The scattering parameter of the ion-sphere potential in two dimensions, |m| = 1, bounded by its Born series

In the continuum in two dimensions, H = −∇² + g v(r) (ħ = 1, mass ½), with v(r) = 1/r − 3/2 + r²/2 for r < 1 and v = 0 beyond. At zero energy and |m| = 1 the radial function R approaches r − a/r. How tightly do N Born terms confine a at g = 60 and g = −9, and what changes with |m| = 2?

Bounds are rounded outwards (lower ones down, upper ones up), as is the limit on the eigenvalues x, but coefficients in formulas go to the nearest. Percentages, except shares of μ, come from the printed numbers.

Expand R/r = Σ(−g)ⁿfₙ from the free solution f₀ = 1. Later orders are bounded and solve −fₙ₊₁″ − 3fₙ₊₁′/r = v fₙ with fₙ₊₁′(1) = −2fₙ₊₁(1). Then a = m₀g − m₁g² + m₂g³ − …, with mₙ = fₙ₊₁(1).

v f₀ = 1/r − 3/2 + r²/2
f₁ = 3/16 − r/3 + 3r²/16 − r⁴/48
m₀ = 1/48 ≈ 0.02083333
v f₁ = 3/(16r) − 59/96 + 11r/16 − 3r²/16 − 3r³/16 + r⁴/8 − r⁶/96
f₂ = 57/2560 − r/16 + 59r²/768 − 11r³/240 + r⁴/128 + 3r⁵/560 − r⁶/384 + r⁸/7680
m₁ = 13/8960 ≈ 0.001450893
v f₂ = 57/(2560r) − 491/5120 + 131r/768 − 2303r²/15360 + 29r³/640 + 1723r⁴/53760 − 451r⁵/13440 + r⁶/128 + 151r⁷/53760 − 23r⁸/15360 + r¹⁰/15360
f₃ = 150547/67737600 − 19r/2560 + 491r²/40960 − 131r³/11520 + 2303r⁴/368640 − 29r⁵/22400 − 1723r⁶/2580480 + 451r⁷/846720 − r⁸/10240 − 151r⁹/5322240 + 23r¹⁰/1843200 − r¹²/2580480
m₂ = 10223/85155840 ≈ 0.0001200505
m₃ ≈ 0.00001039961, m₄ ≈ 9.140650×10⁻⁷, m₅ ≈ 8.073944×10⁻⁸, m₆ ≈ 7.144185×10⁻⁹

These are moments of a positive measure μ on the eigenvalues x of the Birman–Schwinger kernel K = √v (−∇²)⁻¹ √v, and a = ∫ g dμ/(1 + gx). Here Tr K = 3/16 = 0.1875 and Tr K² = 3/320 = 0.009375, which exceeds each x², so 0 < x < 1/10.3. For g > −10.3, Jensen's inequality for dμ shows that (g/48)/(1 + 39g/560) is below a for repulsion and above it for attraction. For x dμ it gives a ≤ g/48 − (13g²/8960)/(1 + 10223g/123552). For (1 − 10.3x)dμ, whose mean is (m₁ − 10.3m₂)/(m₀ − 10.3m₁) ≈ 0.0364014, it gives a ≥ 0.00942163g/(1 + 0.0364014g) + 0.0114117g/(1 + 10g/103). With m₀m₂ − m₁² ≈ 3.9596×10⁻⁷, m₀m₃ − m₁m₂ ≈ 4.2478×10⁻⁸ and m₁m₃ − m₂² ≈ 6.7661×10⁻¹⁰, the two-point Gauss rule sharpens the first formula to (g/48 + 0.000784078g²)/(1 + 0.107279g + 0.00170877g²). Decimals are shown rounded, while these formulas, the Born sums and the bounds use unrounded ones. The tables use such rules for N moments, fixing nodes at the ends of the range as needed (Radau, Lobatto), and gaps are relative to a as found by direct integration.

At g = 60 the series diverges, its radius being below m₀/m₁ ≈ 14.36:
N | Born sum | lower | upper | gap
1 | 1.250 | 0.183 | 1.250 | 346%
2 | −3.973 | 0.241 | 0.485 | 79%
3 | 21.96 | 0.277 | 0.375 | 32%
4 | −112.8 | 0.2997 | 0.343 | 14%
5 | 598.0 | 0.3021 | 0.3122 | 3.3%
6 | −3169 | 0.30748 | 0.3111 | 1.2%
7 | 16830 | 0.30761 | 0.30821 | 0.19%
Direct integration (uncertified) gives 0.30803, so the upper bound has 81% of the slack at N = 4. The hard sphere's a ≤ 1 beats the upper bound up to N = 1.

At g = −9 the sector has no bound state, since 9 < 10.3:
N | Born sum | lower | upper | gap
1 | −0.1875 | −1.486 | −0.187 | 179%
2 | −0.3050 | −1.119 | −0.502 | 85%
3 | −0.3925 | −0.940 | −0.647 | 40%
4 | −0.4608 | −0.856 | −0.7171 | 19%
5 | −0.5147 | −0.762 | −0.7249 | 5.1%
6 | −0.5577 | −0.7320 | −0.725972 | 0.83%
7 | −0.5918 | −0.72640 | −0.7260291 | 0.051%
Direct integration (uncertified) gives −0.7260334, so the four-term sum misses by 37% and the Gauss rule by 1.2%.

With |m| = 2, R approaches r² − a/r², R/r² = Σ(−g)ⁿfₙ, f₀ = 1 and −fₙ₊₁″ − 5fₙ₊₁′/r = v fₙ with fₙ₊₁′(1) = −4fₙ₊₁(1):
v f₀ = 1/r − 3/2 + r²/2
f₁ = 3/32 − r/5 + r²/8 − r⁴/64
m₀ = 1/320 = 0.003125
v f₁ = 3/(32r) − 109/320 + 17r/40 − 9r²/64 − 37r³/320 + 11r⁴/128 − r⁶/128
f₂ = 1549/307200 − 3r/160 + 109r²/3840 − 17r³/840 + 9r⁴/2048 + 37r⁵/14400 − 11r⁶/7680 + r⁸/12288
m₁ = 17/322560 ≈ 0.00005270337
m₂ ≈ 1.245223×10⁻⁶, m₃ ≈ 3.316211×10⁻⁸
Now Tr K = 3/32 = 0.09375 and Tr K² = 199/153600 ≈ 0.0012956, so 0 < x < 1/27. For g > −27, 0.00244091g/(1 + 0.0112117g) + 0.000684092g/(1 + g/27) ≤ a ≤ g/320 − (17g²/322560)/(1 + 0.0236270g). At g = 60 that is 0.1002 ≤ a ≤ 0.1091, around the integrated 0.10426, a gap of 8.5% instead of 32%. The Gauss rule (g/320 + 0.0000539370g²)/(1 + 0.0341249g + 0.000177048g²) gives a ≥ 0.10357. Numerically, the largest x is 1/34.04 instead of 1/11.29, and its share of μ 38% instead of 71%.